He⁺ in a spherical cavity with a Robin wall: local-energy bounds

In atomic units, H = −½∇² − 2/r acts in the 3D continuum region r < 1.5, with ∂ψ/∂r = −0.25ψ at r = 1.5. Bound E, the lowest level with ℓ = 0, from both sides. Levels are counted within that sector.

Bounds are rounded outwards (lower ones down, upper ones up). Gaps come from the printed numbers.

Put r = 1.5x and write the radial function as f(x). On 0 < x < 1,
  Hf = [−2x f″ − 4f′ − 12f]/(9x).
The boundary condition is f′(1) = −(3/8)f(1). If f > 0 inside, E lies between the extremes of the local energy e = Hf/f (Barta). For e to stay finite, f needs f′(0) = −3f(0) (the cusp).

For f = a₀ + a₁x + a₂x² that means 3a₀ + a₁ = 0 and 3a₀ + 11a₁ + 19a₂ = 0, so f = 19 − 57x + 30x². It has a zero between 0 and 1/2, since f(1/2) = −2, and gives no bound.

Degree 4 allows:
  f = 59 − 177x + 249x² − 168x³ + 45x⁴,
  f′ = −177 + 498x − 504x² + 180x³,
  f″ = 498 − 1008x + 540x²,
  9x·Hf = −864x + 1044x² + 216x³ − 540x⁴,
  e = (−96 + 116x + 24x² − 60x³)/(59 − 177x + 249x² − 168x³ + 45x⁴).
Expand both polynomials in x^j(1 − x)^(4 − j):
j | numerator | denominator | ratio
0 | −96 | 59 | −1.63
1 | −268 | 59 | −4.54
2 | −204 | 72 | −2.83
3 | −48 | 35 | −1.37
4 | −16 | 8 | −2.00
The denominators are positive, so f has no other zero and e is a weighted mean of the ratios. Rows 1 and 3, rounded outwards, prove −4.55 ≤ E ≤ −1.37. Subdivision sharpens that to −2.73 ≤ E ≤ −1.62, with e least near x = 0.46.

Degree 7 does better:
  f = 68 − 204x + 322x² − 331x³ + 243x⁴ − 124x⁵ + 40x⁶ − 6x⁷,
  f′ = −204 + 644x − 993x² + 972x³ − 620x⁴ + 240x⁵ − 42x⁶,
  f″ = 644 − 1986x + 2916x² − 2480x³ + 1200x⁴ − 252x⁵,
  9x·Hf = −1416x + 4080x² − 5748x³ + 4524x⁴ − 1872x⁵ + 192x⁶ + 72x⁷,
  e = (−472 + 1360x − 1916x² + 1508x³ − 624x⁴ + 64x⁵ + 24x⁶)/(204 − 612x + 966x² − 993x³ + 729x⁴ − 372x⁵ + 120x⁶ − 18x⁷).
Expand both polynomials in x^j(1 − x)^(7 − j):
j | numerator | denominator | ratio
0 | −472 | 204 | −2.3137
1 | −1944 | 816 | −2.3824
2 | −3668 | 1578 | −2.3245
3 | −4192 | 1797 | −2.3328
4 | −3072 | 1317 | −2.3326
5 | −1432 | 621 | −2.3060
6 | −412 | 177 | −2.3277
7 | −56 | 24 | −2.3333
Rows 1 and 5, rounded outwards, prove −2.3824 ≤ E ≤ −2.3059. Subdivision sharpens that to −2.3438 ≤ E ≤ −2.3137, with e least near x = 0.25.

The next level in the sector is Δ ≈ 2.97 higher. Polynomials fitted to flatten e about a numerical solution's energy, checked exactly, give:
degree | lower | upper | gap/Δ | seconds
4 | −2.66 | −1.85 | 0.27 | 0.006
6 | −2.346 | −2.320 | 0.0088 | 0.01
8 | −2.33335 | −2.33301 | 1.1e-4 | 0.01
10 | −2.3331857 | −2.3331828 | 9.8e-7 | 0.02

At E ≈ −2.333 the eigenfunction's series begins 1 − 3x + 4.75x² − 5.00x³ + 3.99x⁴ − 2.55x⁵, and f/68 begins 1 − 3x + 4.74x² − 4.87x³ + 3.57x⁴ − 1.82x⁵. The printed f of degree 7 has ⟨r⟩ ≈ 0.8151, against 0.8136 for the eigenfunction (both uncertified). Its bounds are 0.010 Δ apart, while its mean energy is only 4.2e-6 Δ above E (from unrounded values).

The sector's lowest level of H + g/r is concave in g, with slope ⟨1/r⟩. Local-energy bounds put it above −2.1616 at g = 0.1, above −2.5131 at g = −0.1 and below −2.3331 at g = 0. The two chords give 1.715 ≤ ⟨1/r⟩ ≤ 1.800.